Hydrogen in a spherical cavity: Temple and Lehmann bounds

In atomic units, H = −½∇² − 1/r acts in the 3D continuum region r < 8, with ψ = 0 at r = 8. Enclose E, the second level with ℓ = 2. Levels are counted within that sector.

Bounds, including intermediate ones, are rounded outwards (lower ones down, upper ones up). Gaps and percentages come from the printed numbers.

If E < ρ ≤ E₃, the third level, then (H − E)(H − ρ) ≥ 0. That gives Temple's E ≥ ⟨H⟩ − variance/(ρ − ⟨H⟩) whenever ⟨H⟩ < ρ. Removing the wall at r = 8 lowers every level, to the Coulomb level n = 2 + 3 = 5, so E₃ ≥ −1²/(2·5²) = −0.02000. A share 0.22 of the kinetic energy holds −1/r above its level n = 3, −(1/18)/0.22. The other 0.78 sees the empty cavity, whose third level exceeds 1.186, so E₃ ≥ 0.78·1.186 − (1/18)/0.22 ≥ 0.6725. The tangent 1/r ≤ (51/32)/r² + 8/51 turns the empty cavity's Bessel order 5/2 into 7/4. That function's third positive zero exceeds 11.263, so E₃ ≥ 11.263²/128 − 8/51 ≥ 0.8341. Rounding down, take ρ = 0.83.

Put r = 8x and write the radial function as r² f(x). On 0 < x < 1,
  Hf = [−x f″ − 6f′ − 16f]/(128x).
The measure is x⁶ dx, and f needs f(1) = 0. The first three basis functions are
  f₁ = 1 − x,  Hf₁ = −(5/64)/x + 1/8
  f₂ = x − x²,  Hf₂ = −(3/64)/x − 1/64 + (1/8)x
  f₃ = x² − x³,  Hf₃ = −7/64 + (1/16)x + (1/8)x²
i, j | ⟨fᵢ, fⱼ⟩ | ⟨fᵢ, Hfⱼ⟩ | ⟨Hfᵢ, Hfⱼ⟩
1, 1 | 1/252 | 1/2688 | 17/86016
1, 2 | 1/360 | 11/32256 | 41/172032
2, 2 | 1/495 | 3/8960 | 377/1290240
1, 3 | 1/495 | 7/23040 | 137/516096
2, 3 | 1/660 | 79/253440 | 71/215040
3, 3 | 1/858 | 19/63360 | 1/2640

The 2×2 secular equation 86016ε² − 53120ε + 2365 = 0 has roots 0.048300 and 0.56927 (rounded up), so E ≤ 0.56927. Lehmann's vector, which maximizes the Temple bound, is near
  f = 2f₁ − f₂ = 2 − 3x + x²,
  Hf = −(7/64)/x + 17/64 − (1/8)x,
with ⟨H⟩ = 407/6016 ≈ 0.06765 and variance 0.01451. Subtracting 0.01451/0.7624 ≈ 0.01903 gives E ≥ 0.0486.
The 3×3 secular equation 1835008ε³ − 3334144ε² + 1133440ε − 45331 = 0 has roots 0.046083, 0.38751 and 1.3834 (rounded up), so E ≤ 0.38751. Lehmann's vector is near
  f = 12f₁ − 30f₂ + 17f₃ = 12 − 42x + 47x² − 17x³,
  Hf = (15/32)/x + 7/64 − (43/16)x + (17/8)x²,
with ⟨H⟩ = 5915/15072 ≈ 0.3924 and variance 0.006413. Subtracting 0.006413/0.4376 ≈ 0.0147 gives E ≥ 0.3777.

More polynomials close the gap, which is given relative to Δ = E₃ − E ≈ 0.506:
functions | Ritz upper | Temple with Ritz's vector | Lehmann lower | gap/Δ | seconds
2 | 0.57 | −1.16 | 0.05 | 1.0 | 0.003
3 | 0.3876 | 0.3414 | 0.3782 | 0.019 | 0.003
4 | 0.3852 | 0.3771 | 0.3816 | 0.0071 | 0.004
5 | 0.38425 | 0.38307 | 0.38401 | 4.7e-4 | 0.005
7 | 0.3841994 | 0.3841946 | 0.3841978 | 3.2e-6 | 0.008
9 | 0.3841992381 | 0.3841992322 | 0.3841992361 | 4.0e-9 | 0.01

The lower bound that each floor gives, with three functions (the last is min Hψ/ψ for a polynomial with two nodes):
floor | ρ | Lehmann
free atom | −0.02 | no bound
shared kinetic energy | 0.6725 | 0.37018
inverse-square tangent | 0.8341 | 0.37836
local energy | 0.89 | 0.37999
At ρ = 0.83, raising the lower bound from 0.3782 to 0.3841992361 closes 64% of the 3-function gap.

Local-energy bounds on the lowest level at four values of ℓ:
ℓ | lower | upper
0 | −0.49998 | −0.49997
1 | −0.10446 | −0.10445
2 | 0.04605 | 0.04606
3 | 0.18782 | 0.18783
So E lies above the lowest levels of ℓ = 0, 1, 2 and 3.